Ground-state bootstrap of an anharmonic well in a magnetic field

A spinless particle of unit mass and charge moves in ℝ², with ħ = 1, in a uniform field B = 0.5 across the plane. H = ½(p − A)² + V, with A = ½B(−y, x) and
  V = −0.5(x² + y²) + 0.25(x² + y²)² + 0.25x²y².
Bound the ground energy E₀ on both sides.

Bounds, including those on V and trial energies, are rounded outwards (lower ones down, upper ones up). Widths and growth factors come from the printed numbers, and keep two significant digits.

Expanded,
  H = 0.5p_x² + 0.5p_y² − 0.25xp_y + 0.25yp_x + 0.25x⁴ + 0.75x²y² + 0.25y⁴ − 0.46875x² − 0.46875y².
Means are averaged over the symmetries (x, y) → (−x, −y); y → −y with complex conjugation; (x, y) → (y, −x). The equations of motion are
  i[H, x] = p_x + 0.25y
  i[H, y] = p_y − 0.25x
  i[H, p_x] = 0.25p_y − x³ − 1.5xy² + 0.9375x
  i[H, p_y] = −0.25p_x − 1.5x²y − y³ + 0.9375y
and stationarity gives
  O = xp_x: (16⟨p_x²⟩ + 4⟨xp_y⟩ + 4⟨yp_x⟩ − 16⟨x⁴⟩ − 24⟨x²y²⟩ + 15⟨x²⟩)/16 = 0
  O = yp_y: (16⟨p_y²⟩ − 4⟨xp_y⟩ − 4⟨yp_x⟩ − 24⟨x²y²⟩ − 16⟨y⁴⟩ + 15⟨y²⟩)/16 = 0
No operator lowers the ground energy, so ⟨O†[H, O]⟩ ≥ 0:
  O = x − iy: −⟨xp_y⟩ + ⟨yp_x⟩ + 0.25⟨x²⟩ + 0.25⟨y²⟩ + 1 ≥ 0
  O = p_x + ip_y: (−4⟨p_x²⟩ − 4⟨p_y²⟩ + 16⟨x³p_y⟩ − 24⟨x²yp_x⟩ + 24⟨xy²p_y⟩ − 16⟨y³p_x⟩ − 15⟨xp_y⟩ + 15⟨yp_x⟩ + 36⟨x²⟩ + 36⟨y²⟩ − 15)/16 ≥ 0
  O = p_x − ip_y: (4⟨p_x²⟩ + 4⟨p_y²⟩ − 16⟨x³p_y⟩ + 24⟨x²yp_x⟩ − 24⟨xy²p_y⟩ + 16⟨y³p_x⟩ + 15⟨xp_y⟩ − 15⟨yp_x⟩ + 36⟨x²⟩ + 36⟨y²⟩ − 15)/16 ≥ 0
  O = p_x − ix: (−32⟨p_x²⟩ + 8⟨xp_y⟩ − 8⟨yp_x⟩ − 32⟨x⁴⟩ − 48⟨x²y²⟩ + 78⟨x²⟩ + 24⟨y²⟩ + 1)/32 ≥ 0
  O = p_y − iy: (−32⟨p_y²⟩ + 8⟨xp_y⟩ − 8⟨yp_x⟩ − 48⟨x²y²⟩ − 32⟨y⁴⟩ + 24⟨x²⟩ + 78⟨y²⟩ + 1)/32 ≥ 0
Products of x and p are Weyl-ordered.

The lowest Landau level and V ≥ −0.251, which a sum of squares proves, give E₀ ≥ −0.001. With mixed moments, H equals 0.16 + 0.256x²y² + Σ v†Gv, where the positive pivots of G's Gaussian elimination show that it is a sum of squares:
  v = (y², x², 1), G = [0.25, 0.247, −0.357375; 0.247, 0.25, −0.357375; −0.357375, −0.357375, 0.536], pivots ≈ 0.25, 0.0060, 0.022
    v†Gv = 0.25x⁴ + 0.494x²y² + 0.25y⁴ − 0.71475x² − 0.71475y² + 0.536
  v = (p_y, ip_x, iy, x), G = [0.5, −0.178, −0.348, −0.125; −0.178, 0.5, 0.125, 0.348; −0.348, 0.125, 0.246, 0.0877; −0.125, 0.348, 0.0877, 0.246], pivots ≈ 0.50, 0.44, 0.0038, 0.0038
    v†Gv = 0.5p_x² + 0.5p_y² − 0.25xp_y + 0.25yp_x + 0.246x² + 0.246y² − 0.696
So E₀ ≥ 0.16.

By themselves, squares O†O with O above weight 2 add nothing, since their leading terms can't cancel. They count in the rows that impose both ⟨O†O⟩ ≥ 0 and ⟨O†[H, O]⟩ ≥ 0. The weights are 1 for x and y and 2 for each momentum. The table has the least and greatest ⟨H⟩ that the constraints allow, for all O up to a weight, from exactly checked semidefinite duals. The width between them is relative to E₀ − min V ≈ 0.801.

constraints | free moments | lower | upper | width | seconds
squares only | 5 | 0.190 | none | — | 0.02
both, weight 2 | 5 | 0.190 | 0.912 | 0.90 | 0.04
both, weight 3 | 10 | 0.5441 | 0.632 | 0.11 | 0.06
both, weight 4 | 16 | 0.550701 | 0.5531 | 0.0030 | 0.2
both, weight 5 | 25 | 0.55075094 | 0.5507573 | 7.9×10⁻⁶ | 0.6
both, weight 6 | 35 | 0.550751130 | 0.550751192 | 7.7×10⁻⁸ | 2

A trial state with 46 oscillator states a mode gives E₀ ≤ 0.550751134. With constraints left out at weight 4, each bound's distance from the opposite end of the best interval, [0.550751130, 0.550751134], grows by the factor in brackets:

restriction | lower | upper
momenta appear in no product | 0.534 (×330) | 0.912 (×150)
no product of two momenta | 0.55034 (×8.2) | 0.5534 (×1.1)
no O above weight 2 mixes variables | 0.530 (×410) | 0.648 (×41)
⟨O†[H, O]⟩ ≥ 0 only to weight 3, stationarity kept | 0.5441 (×130) | 0.632 (×35)
⟨O†O⟩ only to weight 3 | 0.5447 (×120) | 0.586 (×15)

With ⟨H⟩ at most the trial state's energy, the constraints bound other means, beside uncertified values.

mean of | certified at weight 4 | an optimum with squares only
L = xp_y − yp_x | [0.00026, 0.00062] | 0 within 10⁻⁴
x² + y² | [1.00591, 1.00682] | 1.43
(x² + y²)² | [1.7791, 1.7805] | 2.04

The trial states (x + iy)ᵐ exp(−(x² + y²)/4v) have energies
  m = 0: 0.25/v − 0.9375v + 2.25v² ≤ 0.589 at v = 0.47
  m = 1: 0.5/v − 0.25 − 1.875v + 6.75v² ≤ 1.328 at v = 0.39
At B = 0, weight 4 and a trial state put the ground energy in [0.519011, 0.519065], so the diamagnetic shift is in [0.0316861, 0.0317402]. In other fields, at weight 4:

B | E₀ | ⟨xp_y − yp_x⟩
0.25 | [0.5269, 0.5296] | [−0.0011, 0.0021]
0.75 | [0.5895, 0.5916] | [−0.0002, 0.0029]
1 | [0.6423, 0.6441] | [0.0001, 0.0031]